Casimir bounds for Cr₇V as an 8-site fragment of the face-centred cubic lattice

Site 1 is V⁴⁺ (s = 1/2); sites 2…8 are Cr³⁺ (s = 3/2). H = Σ J Sᵢ·Sⱼ over 15 bonds (model values, cm⁻¹):
J = 20 on 1–2, 1–4, 1–5
J = 10 on 2–3, 2–4, 2–5, 3–5, 3–6, 4–5, 4–7, 5–6, 5–7, 5–8, 6–8, 7–8
Bound E₀, the lowest of its 32,768 energies, by splitting H into solvable pieces.

Bounds are rounded outwards (lower ones down, upper ones up). Gaps, the slack and its shares come from the printed numbers.

If H is a sum of pieces, E₀ is at least the sum of their lowest eigenvalues. S(A) sums the spins on the sites A, so S(A)² = Σ s(s+1) + 2Σ Sᵢ·Sⱼ. Two such spins of sizes a and b, coupled to c (written a ⊗ b → c), have S(A)·S(B) = [c(c+1) − a(a+1) − b(b+1)]/2. Images are under (2 4)(3 7)(6 8).

Minimizing each bond, E₀ ≥ −3×20×(1/2)×(3/2 + 1) − 12×10×(3/2)×(3/2 + 1) = −525. That would need S₅·S(1,2,3,4,6,7,8) = −1.25 − 6×3.75 = −23.75, below its minimum −15.75.

A star is a site with some of its neighbours. A linear program shares the couplings among stars:
  5 S₅·S(1,2,3,4,6,7,8) ≥ −5×(3/2)×(19/2 + 1) = −78.75
  5 S₂·S(1,3,4,5) ≥ −5×(3/2)×(5 + 1) = −45; likewise S₄·S(1,2,5,7)
  15 S₁·S(2,4,5) ≥ −15×(1/2)×(9/2 + 1) = −41.25
  5 S₃·S(2,5,6) ≥ −5×(3/2)×(9/2 + 1) = −41.25; likewise S₇·S(4,5,8)
  5 S₆·S(3,5,8) ≥ −5×(3/2)×(9/2 + 1) = −41.25; likewise S₈·S(5,6,7)
Pairs in several pieces get their full J: 15 + 5 = 20 on 1–2, 1–5; 2×5 = 10 on 2–3, 2–4, 2–5, 3–5, 3–6, 5–6, 6–8 (and pairs equivalent by symmetry). So E₀ ≥ −78.75 − 2×45 − 41.25 − 2×41.25 − 2×41.25 = −375. No weights do better: ⟨Sᵢ·Sⱼ⟩ = −0.75 on 1–2, 1–4; −1.25 on 1–5; −3.25 on 2–3, 4–7; −2.75 on 2–4, 3–5, 5–7; −2.25 on 2–5, 3–6, 4–5, 5–6, 5–8, 7–8; −3.75 on 6–8 obeys all such inequalities at this energy. But it makes S(1,2,4,5)² = 12 + 2×(−2×0.75 − 1.25 − 2.75 − 2×2.25) = −8, below its minimum 0.

Adding triangles and tetrahedra:
  4 S₁·S(2,4,5) ≥ −4×(1/2)×(9/2 + 1) = −11
  2 S(1,2,4,5)² ≥ 0
  6 S₁·S(2,5) ≥ −6×(1/2)×(3 + 1) = −12; likewise S₁·S(4,5)
  3 S(1,2,4)² ≥ 3×(1/2)×(3/2) = 2.25
  3 S(2,3,5)² ≥ 3×(1/2)×(3/2) = 2.25; likewise S(4,5,7)²
  4 S₃·S(2,6) ≥ −4×(3/2)×(3 + 1) = −24; likewise S₇·S(4,8)
  2 S(3,5,6)² ≥ 2×(1/2)×(3/2) = 1.5; likewise S(5,7,8)²
  3 S(5,6,8)² ≥ 3×(1/2)×(3/2) = 2.25
  2 S₆·S(3,8) ≥ −2×(3/2)×(3 + 1) = −12; likewise S₈·S(6,7)
Pairs in several pieces get their full J: 2×6 + 2×4 = 20 on 1–2, 1–5; 6 + 4 = 10 on 2–3, 2–4, 2–5, 3–5, 5–6; 2×4 + 2 = 10 on 3–6; 6 + 2×2 = 10 on 6–8 (and pairs equivalent by symmetry). Subtract the squares' s(s+1) terms, 5×0.75 + 51×3.75 = 195. So E₀ ≥ −11 − 2×12 + 2.25 + 2×2.25 − 2×24 + 2×1.5 + 2.25 − 2×12 − 195 = −290. Bicliques such as S(2,5)·S(1,3,4) gain nothing.

S(A)², S(B)² and S(A)·S(B) commute, so mixed pieces are solvable too, bonded or not:
  20 S₁·S(2,4,5) + 2.85 S(2,4,5)² is least at 1/2 ⊗ 3/2 → 1: 20×(−1.25) + 2.85×3.75 = −14.3125
  10 S₃·S(2,5,6) + 2.15 S(2,5,6)² is least at 3/2 ⊗ 5/2 → 1: 10×(−5.25) + 2.15×8.75 = −33.6875 [2 images]
  5.7 S₅·S(6,8) + 5 S(6,8)² is least at 3/2 ⊗ 1 → 1/2: 5.7×(−2.5) + 5×2 = −4.25
  4.3 S₂·S₄ ≥ −4.3×(3/2)×(3/2 + 1) = −16.125
  −4.3 S₂·S₆ ≥ −4.3×(3/2)×(3/2) = −9.675; likewise S₄·S₈
Pairs in several pieces get their full J: 5.7 + 4.3 = 10 on 2–4, 2–5, 5–6; 4.3 − 4.3 = 0 on 2–6 (and pairs equivalent by symmetry). Subtract the squares' s(s+1) terms, 31.45×3.75 = 117.9375. So E₀ ≥ −14.3125 − 2×33.6875 − 4.25 − 16.125 − 2×9.675 − 117.9375 = −239.35.

Any state's mean energy bounds E₀ from above. A collinear state with 2, 5, 6, 7 down frustrates 1–4, 2–5, 5–6, 5–7 and gives −9×22.5 − 2×15 + 15 + 3×22.5 = −150. In a coupled state Sᵢ acts as gᵢS(A) (projection theorem), with g = 1 at first. Joining A to B adds the energy K times the product S(A)·S(B), where K = Σ J gᵢgⱼ over the bonds between them:
  Align S(3,4) to 3: g = 1/2.
  Align S(6,7) to 3: g = 1/2.
  S₁ with S₅, 1/2 ⊗ 3/2 → 1: product (2 − 0.75 − 3.75)/2 = −1.25, K = 20, energy −25; g scales by (0.75 − 1.25)/2 = −1/4 and 5/4.
  S₂ with S(3,4), 3/2 ⊗ 3 → 3/2: product (3.75 − 3.75 − 12)/2 = −6, K = 2×10×(1/2) = 10, energy −60; g scales by (3.75 − 6)/3.75 = −3/5 and 8/5.
  S(2,3,4) with S₈, 3/2 ⊗ 3/2 → 3: product (12 − 3.75 − 3.75)/2 = 2.25, K = 0, energy 0; g scales by 1/2 and 1/2.
  S(1,5) with S(2,3,4,8), 1 ⊗ 3 → 3: product (12 − 2 − 12)/2 = −1, K = 20×(−3/10)×(−1/4) + 20×(−1/4)×(2/5) + 10×(−3/10)×(5/4) + 2×10×(2/5)×(5/4) + 10×(1/2)×(5/4) = 12, energy −12; g scales by (2 − 1)/12 = 1/12 and 11/12.
  S(1…5,8) with S(6,7), 3 ⊗ 3 → 0: product (0 − 12 − 12)/2 = −12, K = 2×10×(11/30)×(1/2) + 2×10×(5/48)×(1/2) + 2×10×(11/24)×(1/2) = 223/24, energy −111.5.
So E₀ ≤ −25 − 60 − 12 − 111.5 = −208.5, with S = 0.

method | certified E₀ | relative gap to −217.71
15 bonds | ≥ −525.00 | 141%
+ 162 stars | ≥ −375.00 | 72%
+ 10 triangles and tetrahedra | ≥ −290.00 | 33%
+ 13 bicliques | ≥ −290.00 | 33%
7 pieces as above | ≥ −239.35 | 9.9%
best mixed pieces found (0.1 s) | ≥ −226.73 | 4.1%
SDP, ⟨O†O⟩ ≥ 0 for O linear in the spins (16 moments, <0.1 s) | ≥ −281.77 | 29%
SDP, O quadratic (214 moments, 0.1 s) | ≥ −220.17 | 1.1%
collinear | ≤ −150.00 | 31%
coupled | ≤ −208.50 | 4.2%
diagonalization (blocks ≤ 826, 0.7 s) | −217.72 to −217.71 | 0

Uncertified ⟨Sᵢ·Sⱼ⟩, averaged over images, in the ground state (coupled state in brackets): −0.15 (0.01) on 1–2, −1.15 (−1.25) on 1–5, −2.81 (−2.60) on 2–3, −2.77 (−3.00) on 2–4, 0.13 (−0.06) on 2–5, −0.96 (−0.56) on 3–5, −2.54 (−2.48) on 3–6, −0.47 (−0.63) on 5–6, −2.81 (−2.75) on 6–8. The last split's slack, −217.71 + 239.35 = 21.64, divides among its pieces by how far their means in that state (from unrounded correlations) exceed their minima:
piece | mean | minimum | share with images
5.7 S₅·S(6,8) + 5 S(6,8)² | 4.0 | −4.25 | 38%
4.3 S₂·S₄ | −11.9 | −16.125 | 20%
10 S₃·S(2,5,6) + 2.15 S(2,5,6)² | −31.85 | −33.6875 | 17%
20 S₁·S(2,4,5) + 2.85 S(2,4,5)² | −11.1 | −14.3125 | 15%
−4.3 S₂·S₆ | −8.5 | −9.675 | 11%
Rounding makes the shares total 101%.

Diagonalization finds S = 0 for the ground state. It puts other total spins, led by 1, above −214.30, so at least 3.41 cm⁻¹ higher.